Two electrons in an oblate quantum dot

Two electrons in a trap with frequencies 1, 1 and 1.8 have the relative Hamiltonian H = p² + ¼[x² + y² + 3.24z²] + λ/r on ℝ³, in oscillator units, with λ = 6. E₁ ≤ E₂ ≤ … are its triplet levels that are odd in z, with angular momentum 2 about that axis.

Bounds, including ρ, are rounded outwards (lower ones down, upper ones up). Gaps come from the printed numbers.

At λ = 0, the levels 1.8(i + ½) + (j + 1), with i odd and j = 2, 4, …, begin with 5.7 at (1, 2), 7.7 at (1, 4), 9.3 at (3, 2), 9.7 at (1, 6), 11.3 at (3, 4) and 11.7 at (1, 8). The tangent 6/r ≥ 9/3.09 − 3r²/3.09³ takes 0.40673 off each squared trap frequency, leaving modes 1.6832 and 0.7702. So E₁ ≥ 7.748 from 2.9126 + 1.5 × 1.6832 + 3 × 0.7702 and E₂ ≥ 9.288 from 2.9126 + 1.5 × 1.6832 + 5 × 0.7702.

Trial functions are rᵏ Y(l, m = 2) exp(−0.325r²), with θ the angle from the z axis and |l| ≤ k ≤ D. H sends rᵏ to [l(l + 1) − k(k + 1)]rᵏ⁻² + λrᵏ⁻¹ + (1.3k + 1.95)rᵏ + (−0.1725 + 0.56 cos²θ)rᵏ⁺², and between l = 3, 5 and 7, cos²θ has diagonal 1/3, 17/39, 103/221 and couplings √(4/99) and √(96/1859).

Levels rise with λ, and if Eₙ₊₁ ≥ ρ, a state with mean η < ρ and variance σ² proves Eₙ ≥ η − σ²/(ρ − η). So start from E₆ ≥ 11.7, and raise λ while the Ritz value of E₅ (D = 28) stays under that.
λ | Ritz values just below η | η − σ²/(ρ − η) | from here on
1.1 | 6.13, 8.09, 9.68, 10.06 | 11.6451 − (6.6×10⁻¹¹)/(11.7 − 11.6451) | E₅ ≥ 11.645
5.9 | 7.89, 9.71, 11.27 | 11.5839 − (1.1×10⁻¹⁰)/(11.645 − 11.5839) | E₄ ≥ 11.583

At λ = 6, take ρ = 11.583. On the lowest three Ritz vectors, each negative eigenvalue μ of H − ρ against (H − ρ)² gives one of Lehmann's lower bounds ρ + 1/μ, from E₃ down. E₁'s gap is relative to its Coulomb shift 2.23.
D | functions | E₃ | E₂ | E₁ | σ² for E₁ | gap | time
6 | 6 | [9.42, 11.79] | [7.92, 10.15] | ≤ 7.981 | 0.25 | – | 9 ms
8 | 12 | [9.98, 11.38] | [9.46, 9.83] | [7.915, 7.933] | 0.038 | 0.81% | 9 ms
12 | 30 | [11.279, 11.299] | [9.7384, 9.7439] | [7.926866, 7.926942] | 0.00027 | 0.0034% | 20 ms
16 | 56 | [11.298244, 11.298319] | [9.742853, 9.742889] | [7.92692010, 7.92692034] | 8.4×10⁻⁷ | 1.1×10⁻⁵% | 30 ms
24 | 132 | [11.298317559, 11.298317561] | [9.742884938, 9.742884940] | [7.926920290, 7.926920291] | 2.7×10⁻¹² | 4.5×10⁻⁸% | 0.10 s
For E₁ alone, ρ = 9.288 would have served too. E₁'s trial state has weights 0.8558, 0.1323, 0.0112, 0.0007 in l = 3, 5, 7, 9, and under 0.0001 in each other l.